The ground-state spin of Fe₅Cr₄ as a 9-site fragment of the face-centred cubic lattice

Sites 1, 2, 4, 6, 9 are Fe³⁺ (s = 5/2); sites 3, 5, 7, 8 are Cr³⁺ (s = 3/2). H = Σ J Sᵢ·Sⱼ over 12 bonds (model values, cm⁻¹):
J = 40 on 1–4, 2–4, 4–6, 4–9
J = 30 on 1–3, 2–5, 3–4, 3–6, 4–5, 5–9
J = 16 on 3–7, 5–8
Without diagonalizing, which total spin from 1/2 to 37/2 has the least energy E(S)? M is the total Sᶻ.

Bounds are rounded outwards (lower ones down, upper ones up). Differences and the percentage come from the printed bounds.

Lieb–Mattis fails on the loop 1–3–4–1, with its 3 antiferromagnetic bonds. A best collinear state turns 3, 4, 5 down and frustrates 3–4, 4–5, for an energy −1747 + 2×225 = −1297 and |M| = 15/2.

S(A) sums the spins on the sites A, and a ⊗ b → c gives the sizes of two spins and of their sum. In a coupled state Sᵢ acts as gᵢS(A) (projection theorem), with g = 1 at first. Joining A to B adds the energy K times the product S(A)·S(B), where K = Σ J gᵢgⱼ over the bonds between them:
  Align S(1,6) to 5: g = 1/2.
  Align S(2,9) to 5: g = 1/2.
  Align S(7,8) to 3: g = 1/2.
  S(2,9) with S₅, 5 ⊗ 3/2 → 7/2: product (15.75 − 30 − 3.75)/2 = −9, K = 2×30×(1/2) = 30, energy −270; g scales by (30 − 9)/15.75 = 4/3 and −1/3.
  S(1,6) with S₃, 5 ⊗ 3/2 → 7/2: product (15.75 − 30 − 3.75)/2 = −9, K = 2×30×(1/2) = 30, energy −270; g scales by (30 − 9)/15.75 = 4/3 and −1/3.
  S(1,3,6) with S(2,5,9), 7/2 ⊗ 7/2 → 7: product (56 − 15.75 − 15.75)/2 = 12.25, K = 0, energy 0; g scales by 1/2 and 1/2.
  S(1,2,3,5,6,9) with S₄, 7 ⊗ 5/2 → 9/2: product (24.75 − 56 − 8.75)/2 = −20, K = 4×40×(1/3) + 2×30×(−1/6) = 130/3, energy −2600/3; g scales by (56 − 20)/24.75 = 16/11 and −5/11.
  S(1…6,9) with S(7,8), 9/2 ⊗ 3 → 15/2: product (63.75 − 24.75 − 12)/2 = 13.5, K = 2×16×(−8/33)×(1/2) = −128/33, energy −576/11.
So min E ≤ −2×270 − 2600/3 − 576/11 = −48148/33, with S = 15/2. A matrix-product state certifies E(15/2) ≤ −1479.8. Any sector with a lower bound above that is out.

Split H − 154.5M into solvable pieces, whose minima add up to a lower bound. M′ is a piece's own M:
  5 S₃·S(1,6) − 27.5M′ is least at 3/2 ⊗ 5 → 9/2: 5×(−4.5) − 27.5×(9/2) = −146.25; likewise S₅·S(2,9)
  6 S₃·S(1,7) − 27M′ is least at 3/2 ⊗ 4 → 7/2: 6×(−4) − 27×(7/2) = −118.5; likewise S₃·S(6,7), S₅·S(2,8) and S₅·S(8,9)
  4 S₃·S(1,6,7) − 28M′ is least at 3/2 ⊗ 13/2 → 6: 4×(−5.25) − 28×6 = −189; likewise S₅·S(2,8,9)
  2.5 S₄·S(1,2,6) − 15M′ is least at 5/2 ⊗ 15/2 → 5: 2.5×(−21.25) − 15×5 = −128.125; likewise S₄·S(1,2,9), S₄·S(1,6,9) and S₄·S(2,6,9)
  17.5 S₄·S(1,2,6,9) − 4.5M′ is least at 5/2 ⊗ 10 → 15/2: 17.5×(−27.5) − 4.5×(15/2) = −515
  7.5 S(1,3,4)² − 22.5M′ is least at spin 1/2: 7.5×0.75 − 22.5×(1/2) = −5.625; likewise S(2,4,5)², S(3,4,6)² and S(4,5,9)²
Bonds in several pieces get their full J: 15 + 6 + 5 + 4 = 30 on 1–3; 17.5 + 15 + 3×2.5 = 40 on 1–4; 2×15 = 30 on 3–4; 2×6 + 4 = 16 on 3–7 (and bonds equivalent by symmetry). The pieces' fields total 28 + 27.5 + 27 + 22.5 + 3×15 + 4.5 = 154.5 on 1, 2, 6, 9; 28 + 27.5 + 2×27 + 2×22.5 = 154.5 on 3, 5; 4×22.5 + 4×15 + 4.5 = 154.5 on 4; 28 + 2×27 = 82 on 7, 8. The field missing on single spins costs at most 2×72.5×(3/2) = 217.5. Subtract the squares' s(s+1) terms, 637.5. The sum is −2×146.25 − 4×118.5 − 2×189 − 4×128.125 − 515 − 4×5.625 − 217.5 − 637.5 = −3049.5, so at M = S, E(S) ≥ −3049.5 + 154.5S. That reaches −1479.8 at S ≈ 10.16, and excludes S ≥ 21/2.

A moment bound minimizes ⟨H⟩ requiring only ⟨O†O⟩ ≥ 0 for spin polynomials O of a given degree (at degree 3, scalars and vectors on connected sites), and that S² acts as S(S+1) in the moments used. Optimality adds two facts about a sector's lowest state: ⟨[H, Sᵢ·Sⱼ×Sₖ]⟩ = 0, and ⟨[O, [H, O]]⟩ ≥ 0 for O = Σ c Sᵢ·Sⱼ. Certified bounds on E(S) (costs are for S = 15/2), with a dash where one wasn't run:
S | multiplets | degree 1 (13 moments, <0.1 s) ≥ | degree 2 (181, 0.1 s) ≥ | + optimality (181, 0.3 s) ≥ | + degree 3 (601, 0.9 s) ≥ | trial ≤
1/2 | 8030 | −1594.7 | −1247.9 | – | – | –
3/2 | 15,024 | −1668.2 | −1345.5 | – | – | –
5/2 | 20,156 | −1712.3 | −1380.7 | – | – | –
7/2 | 22,960 | −1747.9 | −1408.2 | – | – | –
9/2 | 23,395 | −1777.9 | −1431.5 | – | – | –
11/2 | 21,800 | −1803.9 | −1450.7 | – | – | –
13/2 | 18,774 | −1826.8 | −1466.9 | −1466.5 | −1464.5 | −1464.1
15/2 | 15,016 | −1847.3 | −1481.2 | −1481.0 | −1480.0 | −1479.8
17/2 | 11,170 | −1856.1 | −1401.4 | −1400.9 | −1398.7 | −1392.5
19/2 | 7720 | −1779.8 | −1307.6 | – | – | –
The spins not listed are already excluded.

Degree 1 removes none; degree 2 removes S = 1/2 to 13/2, 17/2 and 19/2. E(15/2) is enclosed to 0.2 cm⁻¹ (0.014% of 1479.8). So the ground state has S = 15/2, as the collinear state suggests. The lowest level of another spin lies between −1464.5 + 1479.8 = 15.3 and −1464.1 + 1480 = 15.9 cm⁻¹ higher.

Uncertified mean ⟨Sᶻᵢ⟩ at M = S = 15/2 in the last relaxation (trial state in brackets): 2.29 (2.29) on {1,2,6,9}, −1.21 (−1.21) on {3,5}, −2.09 (−2.10) on {4}, 1.43 (1.43) on {7,8}. Over all sites they add up to M, apart from rounding.